The one-dimensional soft-Coulomb model of [He–He–H]⁺

Four electrons on a continuous line repel by w(r) = 1/√(r² + 1), in atomic units. Fixed nuclei of charges 2, 2 and 1 at x = −2.75, 0.25 and 2.75 attract each with v(x) = −2/√((x + 2.75)² + 1) − 2/√((x − 0.25)² + 1) − 1/√((x − 2.75)² + 1). E is the lowest singlet, and E′ the second singlet. Nuclear repulsion is not included.

Bounds, including those on v, orbital energies and Onsager's cost, are rounded outwards (lower ones down, upper ones up). Gaps and the percentage recovered come from the printed numbers.

Cutting the line at ±13 with Neumann conditions can only lower E, and v ≥ −0.409 outside. With one, two, three or four electrons out there, their repulsion dropped and the rest bounded as below, the energy is at least −6.067 − 0.409 = −6.476, −4.639 − 2 × 0.409 = −5.457, −2.601 − 3 × 0.409 = −3.828 or −4 × 0.409 = −1.636. So a lower bound for |x| < 13 holds on the whole line, up to −6.476.

At the nuclei, v(−2.75) = −2 − 2/√10 − 1/√31.25 = −2.811, v(0.25) = −2/√10 − 2 − 1/√7.25 = −3.004 and v(2.75) = −2/√31.25 − 2/√7.25 − 1 = −2.101. Inside the cuts, orbitals 1 to 6 have energies of at least −2.601, −2.299, −1.852, −1.489, −1.137, −0.876. Dropping w gives E ≥ −2 × 2.601 − 2 × 2.299 = −9.800.

Onsager: w is positive definite, so the four electrons with countercharges 1.4, 1.4 and 0.7 at −2.75, 0.25 and 2.75 have energy ≥ 0, self-terms included. In place of their repulsion, v becomes −0.6/√((x + 2.75)² + 1) − 0.6/√((x − 0.25)² + 1) − 0.3/√((x − 2.75)² + 1), at a cost of ½(4 + 1.4² + 1.4² + 0.7²)w(0) + 0.98w(2.5) + 1.96w(3) + 0.98w(5.5) ≤ 5.365. The new levels inside the cuts give E ≥ −2 × 0.734 − 2 × 0.545 − 5.365 = −7.923, recovering 68% of w's effect (about 2.78).

A preliminary trial state gives E ≤ −7.01. Bazley's inequality w ≥ P[P(w + c)⁻¹P]⁻¹P − c holds for any projection P and shift c > 0. If P keeps the orbital products with energy under the cutoff −7.01 + 6c, all others stay at or above −7.01, and a finite matrix gives the bound. Projected singly, the pairs in the orbitals (1,1,2,2), even or odd under exchange, would trade means for harmonic means:
pair | number | ⟨w⟩ | 1/⟨1/(w + 0.02)⟩ − 0.02
(1,1) even | 1 | 0.657 | 0.558
(1,2) odd | 3 | 0.515 − 0.135 ≈ 0.380 | 0.338
(1,2) even | 1 | 0.515 + 0.135 ≈ 0.650 | 0.544
(2,2) even | 1 | 0.573 | 0.425
First order is about −9.800 + 0.657 + 3 × 0.380 + 0.650 + 0.573 ≈ −6.780. The cutoff −6.89 keeps 104 singlets and gives −7.038. The best trial state's main configurations in the first eight orbitals have these uncertified weights.
orbitals | energy | in that matrix's lowest state | in the best trial state
(1,1,2,2) | −2 × 2.601 − 2 × 2.299 = −9.800 | 0.6912 | 0.6838
(1,2,2,3) | −2.601 − 2 × 2.299 − 1.852 = −9.051 | 0.1314 | 0.1302
(1,1,2,4) | −2 × 2.601 − 2.299 − 1.489 = −8.990 | 0.1126 | 0.1149
(1,1,2,3) | −2 × 2.601 − 2.299 − 1.852 = −9.353 | 0.0346 | 0.0368
(1,1,3,3) | −2 × 2.601 − 2 × 1.852 = −8.906 | 0.0099 | 0.0105
(1,2,2,5) | −2.601 − 2 × 2.299 − 1.137 = −8.336 | 0.0035 | 0.0036
(1,1,2,6) | −2 × 2.601 − 2.299 − 0.876 = −8.377 | 0.0031 | 0.0033
all others | – | 0.0137 | 0.0169

Rayleigh–Ritz with walls at ±13 gives upper bounds, and gaps are relative to w's effect, 2.78.
c | cutoff | Neumann states | lower | upper | gap | time
0.02 | −6.89 | 104 | −7.038 | −7.020 | 0.65% | 60 ms
0.15 | −6.11 | 262 | −7.0288 | −7.0215 | 0.26% | 0.11 s
0.3 | −5.21 | 666 | −7.0255 | −7.0222 | 0.12% | 0.28 s
With fewer states, Neumann cuts at ±4 give −7.247 inside but only −8.417 outside, and walls there give −6.702. Neumann cuts at ±7 give −7.027 inside and −6.901 outside, and walls there give −7.021. Altogether −7.0255 ≤ E ≤ −7.0222.

The same method encloses the other state.
state | bound without w (inside the cuts) | main orbitals and weight | lower | upper | minus E
second singlet | −9.353 | (1,1,2,3), 52% | −6.7109 | −6.7074 | [0.3113, 0.3181]

Moving the three nuclei gives:
spacings | nuclear repulsion | that plus E | E′ − E
2, 1.5 | 2w(1.5) + 4w(2) + 2w(3.5) = 3.4477 | [−4.5712, −4.5668] | [0.4895, 0.4978]
2.5, 2 | 2w(2) + 4w(2.5) + 2w(4.5) = 2.8139 | [−4.6653, −4.6617] | [0.4055, 0.4152]
3, 2.5 | 2w(2.5) + 4w(3) + 2w(5.5) = 2.36546 | [−4.6601, −4.6567] | [0.3113, 0.3181]
3.5, 3 | 2w(3) + 4w(3.5) + 2w(6.5) = 2.0355 | [−4.6261, −4.6208] | [0.2281, 0.2388]
4.5, 4 | 2w(4) + 4w(4.5) + 2w(8.5) = 1.5865 | [−4.5553, −4.5493] | [0.1296, 0.1424]
So along this path the total has a local minimum between (2, 1.5) and (3, 2.5).